The head of the 1 ← 0 band of ²⁸Si³¹P⁻

For the ¹Σ⁺ state of ²⁸Si³¹P⁻, let ρ = r/(2.024 Å) > 0 be the scaled bond length and z = 1 − 1/ρ. At rotational quantum number J, in cm⁻¹,

H_J = 0.2799(−d²/dρ² + J(J + 1)/ρ²) + V, V = 403900z² − 402000z³ − 660000z⁴ + 226000z⁵ + 20000000z⁶.

The constant B = 0.2799 belongs to the reduced mass 14.7 u. V was fitted to CCSD(T)/def2-TZVPPD energies from 1.80 to 2.31 Å (rms error 2 cm⁻¹ about its unrounded minimum) and made to keep a single well outside that range; the rounded numbers define H_J.

Its eigenvalues are E(v, J), v = 0, 1, …. The R branch has lines R(J) = E(1, J + 1) − E(0, J). Find a J at which they stop rising and turn back, and prove it. All claims are about this model, not about experiment.

Bounds, including derived ones, are rounded outwards (lower ones down, upper ones up). Widths come from the rounded bounds, not all of which are printed.

An uncertified grid solution has rotational constants B₀ = 0.279201 and B₁ = 0.277798. With m = J + 1 the lines are then near 666.82 + 0.556999m − 0.001403m², highest at J ≈ 197.503. The centrifugal term −4Dm³, with D = 0.2799²/403900 = 1.94×10⁻⁷, moves this to 172.52, and the grid's own lines peak at J = 167. A proof needs opposite signs for

R(167) − R(166) = E(1, 168) − E(1, 167) − E(0, 167) + E(0, 166),
R(168) − R(167) = E(1, 169) − E(1, 168) − E(0, 168) + E(0, 167).

Upper bounds alone decide neither. Sharp lower bounds up to v = 1 need a rough one on v = 2. Sturm's theorem gives V ≥ 321000(z + 0.003)² − 15 on z < 1. This Kratzer potential has the exact levels 321000·1.003²·(1 − g/n²) − 15, with g = 321000/0.2799 = 1146838.16 and n = v + ½ + √(g + (J + ½)²). Hence E(2, 166) ≥ 9056.5 (n = 1086.271381), E(2, 167) ≥ 9145.5 (n = 1086.425462), E(2, 168) ≥ 9235 (n = 1086.580443) and E(2, 169) ≥ 9325 (n = 1086.736324).

At J = 168, the 2 functions ρ^(1166.8 + k) exp(−1140ρ), k = 0, 1, have Ritz values θ = 8105.624, 8731.886, rounded up. The residuals (H − θᵢ)φᵢ of the Ritz vectors have the Gram matrix

G ≈ [84.32, −36.58; −36.58, 320.4].

The distances to 9235 are d = 1129, 503.1. Lehmann's lower bounds are the eigenvalues of the matrix form of Temple's formula,

θᵢδᵢⱼ − Gᵢⱼ/√(dᵢdⱼ) ≈ [8105.548, 0.049; 0.049, 8731.248],

namely E(0, 168) ≥ 8105.548 and E(1, 168) ≥ 8731.248.

The table's first two rows take their upper bounds from ρ^1166.8 to ρ^1167.8, times exp(−1140ρ), and each later row adds one power at either end. Widths of enclosures are relative to 2B = 0.5598, the spacing of lines near the band's origin. Bounds that are not printed are kept to 7 decimals. Lehmann's times leave out optimizing the Kratzer potential and the exponents.

lower bounds | width of E(0, 168) | width of E(1, 168) | R(167) − R(166) | R(168) − R(167) | time
Kratzer | 5100% | 13400% | [−104, 104] | [−104, 104] | 200 ms
Lehmann, 2 functions | 14% | 114% | [−0.8, 0.8] | [−0.8, 0.8] | 20 ms
Lehmann, 4 functions | 0.049% | 108% | [−0.7, 0.7] | [−0.7, 0.7] | 20 ms
Lehmann, 6 functions | 0.0043% | 0.090% | [0.0013, 0.0025] | [−0.00250, −0.00149] | 30 ms
Lehmann, 8 functions | 3.6×10⁻⁵% | 0.0022% | [0.001890, 0.001915] | [−0.002026, −0.001998] | 30 ms
Lehmann, 10 functions | 1.8×10⁻⁵% | 3.6×10⁻⁵% | [0.0019030, 0.0019036] | [−0.0020114, −0.0020109] | 40 ms

Both signs are first decided with 6 functions. The last row gives

J | E(0, J) | E(1, J + 1) | R(J)
166 | [7925.8384963, 7925.8384964] | [8642.0905636, 8642.0905638] | [716.2520672, 716.2520675]
167 | [8015.4623035, 8015.4623036] | [8731.7162741, 8731.7162743] | [716.2539705, 716.2539708]
168 | [8105.5788085, 8105.5788086] | [8821.8307680, 8821.8307681] | [716.2519594, 716.2519596]

So the R branch of ²⁸Si³¹P⁻ turns back at J = 167, about 49.4 cm⁻¹ above the band's origin. The rigid estimate 197.503 is 31 lines too late, and the corrected one, 172.52, is 6 lines too late.

Gaps and ratios use the printed bounds unless stated. Intermediate decimals and uncertified values are each rounded from full precision, but the formula for the lines and both estimates of J use the printed constants.